Temple and Schur bounds for Cr₄ as a square with coupled diagonals

All 4 sites are Cr³⁺ (s = 3/2). H = Σ J Sᵢ·Sⱼ over 6 bonds (model values, cm⁻¹):
J = 10 on 1–2
J = 8 on 1–4, 2–3, 3–4
J = 4 on 1–3
J = 3 on 2–4
Bound E(S), the lowest energy of total spin S, and find the ground state's spin.

Bounds are rounded outwards (lower ones down, upper ones up), and the terms of Schur's sum are rounded up. Errors and differences come from the printed numbers.

With S(…) summing spins, H is H₀ = 4 S₁·S₃ + 3 S₂·S₄ + 8 S(1,3)·S(2,4) plus V = 2 S₁·S₂. If S(1,3) and S(2,4) have spins a and b, H₀ has Kambe's levels ε = −2 a(a+1) − 2.5 b(b+1) + 4 S(S+1) − 26.25. Also 2 S₁·S₂ ≥ −2×(3/2)×(3/2 + 1) = −7.5.

By Weyl, a sector's nth level is at least its nth ε − 7.5; ρ is this bound for n = 2. Its first Kambe state has ⟨H⟩ = η ≥ E, where each bond of V adds J × projection factors × the dot product of the groups it joins. V's squared elements w to other states follow from 6j symbols, and only nonzero ones are listed. Temple gives E ≥ η − Σw/(ρ − η) if η < ρ. The Schur complement gives E ≥ L if L < ρ and Σ w/(ε − 7.5 − L) ≤ η − L.

S = 0, 4 multiplets: (a, b) = (3, 3) at ε = −80.25, (2, 2) at −53.25, (1, 1) at −35.25, (0, 0) at −26.25.
  η = −80.25 + 2×(1/2)×(1/2)×(−12) = −86.25, and ρ = −60.75.
  To (2, 2) at −53.25: w = 2²×63/80 = 3.15
  Temple: E ≥ −86.25 − 3.15/25.5 ≥ −86.374.
  Schur: L = −86.373 works, as 3.15/25.623 ≤ 0.123 ≤ 0.123.

S = 1, 9 multiplets: (a, b) = (3, 3) at ε = −72.25, (2, 3) at −60.25, (3, 2) at −57.25, (2, 2) at −45.25, …
  η = −72.25 + 2×(1/2)×(1/2)×(−11) = −77.75, and ρ = −67.75.
  To (2, 3) at −60.25: w = 2²×1/4 = 1
  To (3, 2) at −57.25: w = 2²×1/4 = 1
  To (2, 2) at −45.25: w = 2²×7/10 = 2.8
  Temple: E ≥ −77.75 − 4.8/10 ≥ −78.230.
  Schur: L = −78.034 works, as 1/10.284 + 1/13.284 + 2.8/25.284 ≤ 0.0973 + 0.0753 + 0.1108 = 0.2834 ≤ 0.284.

Diagonalization certifies −86.355308 ≤ E(0) ≤ −86.355307. Errors from that upper end, relative to η − E ≈ −86.25 + 86.355307 = 0.105307, with Schur and Ritz keeping the lowest Kambe states exactly:
  Weyl: ≥ −87.75 (1324%)
  Temple: ≥ −86.374 (18%)
  1 state: ≥ −86.373 (17%), ≤ −86.25 (100%)
  2 states: ≥ −86.355404 (0.092%), ≤ −86.35463 (0.64%)
  3 states: ≥ −86.355308 (<0.01%), ≤ −86.355302 (<0.01%)
Second-order perturbation theory, −86.25 − 3.15/27 ≈ −86.367, is too low by 11% of η − E.

For other spins Weyl gives E(2) ≥ −63.75 from (3, 3), E(3) ≥ −39.75 from (3, 3), E(4) ≥ −7.75 from (3, 3), and no less for the rest. So S = 0 is lowest, by between −78.034 + 86.355307 = 8.321307 and −77.75 + 86.355308 = 8.605308 cm⁻¹.